Is there a complete gap above band 1 of an oblique lattice with plane group p2?

An atom in the infinite continuum has H = −∇² + V with

V = 1.5 cos x + cos(x − y) + 0.6 cos(x + y).

The coordinates are the phases bᵢ·r of the cell's reciprocal basis, so ∇² = ∂x² + 0.5∂x∂y + 2∂y², with energies in units of ħ²b₁²/2m. Reciprocal vectors G = (h, j) have integer entries, and |G|² = h² + 0.5hj + 2j². Bound Δ = min E₂(k) − max E₁(k), over the whole Brillouin zone of the primitive cell. Γ is the point k = 0.

Bounds are rounded outwards (lower ones down, upper ones up), and squared distances are rounded up. Percentages and bounds on Δ come from the printed numbers, unless marked “before rounding” or “by slope”.

Term by term, V ≥ v = −(1.5×1 + 1×1 + 0.6×1) = −3.1.

Symmetry and time reversal leave 1/2 of the zone, a polygon with corners (4/31, −16/31), (−4/31, 16/31), (19/31, −14/31), (12/31, 14/31) and (12/31, −17/31), where |k|² ≤ 20/31. Plane waves up to a cutoff give upper bounds. On the rest H(k) ≥ d(G) = (|G| − |k|max)² − 3.1. If every d exceeds 0.8, subtracting Σ V|G⟩⟨G|V/(d − 0.8) over them (Schur) gives a lower matrix, whose levels below 0.8 are lower bounds at every k. Where a coarse search puts the edges, the two matrices give:

G² up to | waves | least d | E₁ at (1/2, −1/2) | E₂ at (0, 1/2)
5 | 13 | (√7 − 0.803)² − 3.1 ≈ 0.3 | ≤ −0.85, no lower bound | ≤ 0.25, no lower bound
10 | 27 | (√12.5 − 0.803)² − 3.1 ≈ 4.4 | [−0.9224, −0.9159] | [0.1897, 0.1928]
20.5 | 51 | (√22.5 − 0.803)² − 3.1 ≈ 12.4 | [−0.91891, −0.91882] | [0.19115, 0.19119]

With 51 waves, the symmetry points and corners show that Δ ≤ 0.2 + 0.92 = 1.12:

k | levels for V = 0 | E₁ | E₂
Γ | 0, 1 (×2) | [−1.06, −1.05] | [0.67, 0.68]
(1/2, 0) | 1/4 (×2) | [−1.05, −1.04] | [0.47, 0.48]
(0, 1/2) | 1/2 (×2) | [−0.92, −0.91] | [0.19, 0.20]
(1/2, −1/2) | 5/8 (×2) | [−0.92, −0.91] | [0.24, 0.25]
(4/31, −16/31) | 16/31 (×2) | [−0.93, −0.91] | [0.19, 0.20]
(19/31, −14/31) | 20/31 (×3) | [−0.93, −0.92] | [0.24, 0.25]

In between, use that H(k) − |k|² is affine in k. Cut the domain into six cells and freeze the lowest state of each centre. Its energy is at least E₁ and convex in k, so the corners prove E₁ ≤ −0.63:

corners | top Ritz value there
(0, 0), (−4/31, 16/31), (12/31, 14/31) | −0.86, −0.78, −0.76
(4/31, −16/31), (0, 0), (8/31, −1/31) | −0.68, −1.01, −0.99
(4/31, −16/31), (19/31, −14/31), (8/31, −1/31) | −0.76, −0.81, −0.89
(4/31, −16/31), (19/31, −14/31), (12/31, −17/31) | −0.85, −0.84, −0.91
(8/31, −1/31), (0, 0), (12/31, 14/31) | −1.01, −0.97, −0.68
(8/31, −1/31), (19/31, −14/31), (12/31, 14/31) | −1.01, −0.65, −0.63

For E₂, cut the domain afresh, and in each cell add to the lower matrix a large multiple of the projector on the centre's lowest state. That has rank one, so the least eigenvalue μ is still at most E₂. For any point c, μ − |k − c|² is concave in k, so its least value at the corners bounds the whole cell. With rounded entries this gives E₂ ≥ −0.39:

corners | μ there | c | squared distance to c | least difference
(0, 0), (−4/31, 16/31), (12/31, 14/31) | 0.61, 0.11, 0.17 | (0.07, 0.49) | 0.51, 0.04, 0.10 | 0.07
(4/31, −16/31), (0, 0), (8/31, −1/31) | −0.02, 0.67, 0.53 | (4/31, −16/31) | 0, 0.52, 0.52 | −0.02
(4/31, −16/31), (19/31, −14/31), (8/31, −1/31) | 0.09, 0.21, 0.55 | (0.26, −0.5) | 0.02, 0.14, 0.44 | 0.07
(4/31, −16/31), (19/31, −14/31), (12/31, −17/31) | 0.19, 0.22, 0.23 | (0.34, −0.49) | 0.05, 0.09, 0.01 | 0.13
(8/31, −1/31), (0, 0), (12/31, 14/31) | 0.55, 0.61, 0.06 | (0.36, 0.42) | 0.45, 0.56, 0.01 | 0.05
(8/31, −1/31), (19/31, −14/31), (12/31, 14/31) | 0.53, 0.03, 0.01 | (0.5, 0.01) | 0.07, 0.42, 0.38 | −0.39

Conversely, E₁ ≥ −0.91891 at (1/2, −1/2) and E₂ ≤ 0.19119 at (0, 1/2), so Δ ≤ 1.11010. The slack is the distance to that, as a share of its size. Now bisect the worst cell repeatedly, each half keeping its parent's bound if that is better. Here the corner values and distances aren't rounded. For comparison, the last column uses only that √(E + 3.1) has slope at most 1 in k, with at least as many cells.

cells | max E₁ ≤ | min E₂ ≥ | Δ ≥ | slack | time | Δ ≥, by slope
3 + 3 | −0.33 | −0.63 | −0.30 | 127% | 15 ms | −4.73
6 + 6 | −0.63 | −0.38 | 0.25 | 77% | 39 ms | −2.79
24 + 24 | −0.84 | 0.14 | 0.98 | 12% | 0.2 s | −0.41
100 + 100 | −0.9136 | 0.1911 | 1.1047 | 0.49% | 0.7 s | 0.52
400 + 100 | −0.91879 | 0.19114 | 1.10993 | 0.015% | 1.7 s | 0.89

So 1.10993 ≤ Δ ≤ 1.11010, and the gap is complete. Before rounding, the cutoff's uncertainty in the two levels behind the upper bound makes up 73% of this interval. Discarding the cells whose bounds rule them out puts the minimum within 0.032 of (0, 1/2), up to symmetry.

The same proof at other depths gives:

V scaled by | max E₁ | min E₂ | Δ
0.25 | [0.37, 0.38] | [0.40, 0.41] | [0.02, 0.04]
0.5 | [−0.01, 0.00] | [0.42, 0.43] | [0.42, 0.44]
0.75 | [−0.45, −0.44] | [0.32, 0.33] | [0.76, 0.78]
1 | [−0.91891, −0.91879] | [0.19114, 0.19119] | [1.10993, 1.11010]